A strict-correlation bound on the ground state of four electrons hopping on 9 sites of a body-centred cubic lattice

A finite lattice model has four spin-polarized electrons, at most one per site. With coordinates in units of 1/√3, the sites are A (1,2,0), B (0,1,1), C (0,3,1), D (1,2,2), E (2,1,3), F (4,3,3), G (1,0,4), H (3,2,4), J (2,1,5). The softened Coulomb pair energy 120/√(r² + 1) is rounded to w = 85, 79, 63, 56, 54, 44, 43, 40, 38 at squared distances r² = 1, 4/3, 8/3, 11/3, 4, 19/3, 20/3, 8, 9. An attraction −w to each of G and J (−120 on the site itself) gives the rounded site energies v = A −81, B −99, C −84, D −119, E −164, F −98, G −205, H −148, J −205. With n_i counting the particles on site i, the Hamiltonian is Ĥ = T + Σ v_i n_i + W, where W is the total repulsion and T hops with amplitude −t = −5 along the bonds AB, AC, BD, CD, DE, EG, EH, FH, GJ, HJ. E₀ is its lowest eigenvalue.

Bounds are rounded outwards (lower ones down, upper ones up). Gaps come from the printed numbers.

The pair energies are
   B  C  D  E  F  G  H  J
A 85 85 79 56 44 43 43 38
B    79 85 63 40 56 44 43
C       85 54 43 44 44 40
D          85 56 63 63 56
E             63 85 85 79
F                44 85 54
G                   63 85
H                      85

Upper bounds. Without hopping, the best configuration (list of occupied sites) is BFGJ, with repulsion 40 + 56 + 43 + 44 + 54 + 85 = 322 and site energy −607, so E₀ ≤ −285. A trial vector from diagonalizing 126 states gives E₀ ≤ −296.431, with ⟨n⟩ = A 0.38, B 0.34, C 0.24, D 0.05, E 0.04, F 0.52, G 0.99, H 0.45, J 1.00 (rounding makes them total 4.01). Gaps are relative to the 11.431 that hopping gains.

Lower bounds. For any potential u, Ĥ = (T + Σ (v_i + u_i) n_i) + (W − Σ u_i n_i). The first part describes free fermions, and is at least the sum of its lowest filled levels, which are rounded down here. The second is classical, and is at least its minimum over the 126 configurations.
1. Take u = 0. The filled levels sum to −210.520 − 200.525 − 165.370 − 146.661 = −723.076. The classical minimum is 299, at BCFJ. So E₀ ≥ −424.076 (gap 1117%).
2. Take u = −v, which leaves bare hopping. The filled levels sum to −11.982 − 9.448 − 3.490 − 2.238 = −27.158. The classical minimum is 322 − 607 = −285, at BFGJ. So E₀ ≥ −312.158 (gap 138%).
3. Take the mean field of the trial occupations, Σ_{j≠i} w_ij ⟨n_j⟩, rounded and shifted: u = (0, 19, 13, 81, 116, 4, 11, 62, 17). The filled levels sum to −197.020 − 185.397 − 96.451 − 86.858 = −565.726. The classical minimum is 416 − 272 = 144, at CDEH. So E₀ ≥ −421.726 (gap 1096%).
4. Maximize over u, which is Kohn–Sham theory with the strictly correlated functional, and round: u = (0, 16, 4, 52, 94, 17, 74, 68, 80). The filled levels sum to −134.275 − 122.692 − 89.799 − 85.998 = −432.764. The classical minimum is 357 − 222 = 135, at AGHJ (tied with BEFJ, BFGJ, CEGH, CEGJ, CFGJ, CGHJ and DFGJ). So E₀ ≥ −297.764 (gap 12%).

Before u is rounded, mixtures of the free ground states and of the classical minima share one density, A 0.36, B 0.39, C 0.19, D 0.06, E 0.06, F 0.47, G 0.99, H 0.48, J 0.99 (uncertified; rounding makes them total 3.99). The determinant of the filled levels is itself a trial state, with energy at most −296.0. The gap of 1.333 has two sources: the trial vector lies 0.254 above step 4's sum of levels and 1.079 above its classical minimum. Eight of the vector's likeliest configurations are
configuration | repulsion W | Σu | W − Σu above its minimum | probability
BFGJ | 40 + 56 + 43 + 44 + 54 + 85 = 322 | 187 | 0 | 0.198
AGHJ | 43 + 43 + 38 + 63 + 85 + 85 = 357 | 222 | 0 | 0.189
AFGJ | 44 + 43 + 38 + 44 + 54 + 85 = 308 | 171 | 2 | 0.170
BGHJ | 56 + 44 + 43 + 63 + 85 + 85 = 376 | 238 | 3 | 0.131
CFGJ | 43 + 44 + 40 + 44 + 54 + 85 = 310 | 175 | 0 | 0.113
CGHJ | 44 + 44 + 40 + 63 + 85 + 85 = 361 | 226 | 0 | 0.111
DFGJ | 56 + 63 + 56 + 44 + 54 + 85 = 358 | 223 | 0 | 0.031
DGHJ | 63 + 63 + 56 + 63 + 85 + 85 = 415 | 274 | 6 | 0.018

Changing the hopping, with u optimized anew and each gap relative to that hopping's gain:
t | E₀ ≥, with u = 0 | E₀ ≥, best u | E₀ ≤ | gap
2 | −423.2 | −288.58 | −287.62 | 37%
5 | −424.1 | −297.764 | −296.431 | 12%
15 | −434.5 | −335.65 | −332.71 | 6.2%
50 | −573.5 | −498.59 | −491.70 | 3.3%
200 | −1355.6 | −1299.98 | −1287.80 | 1.2%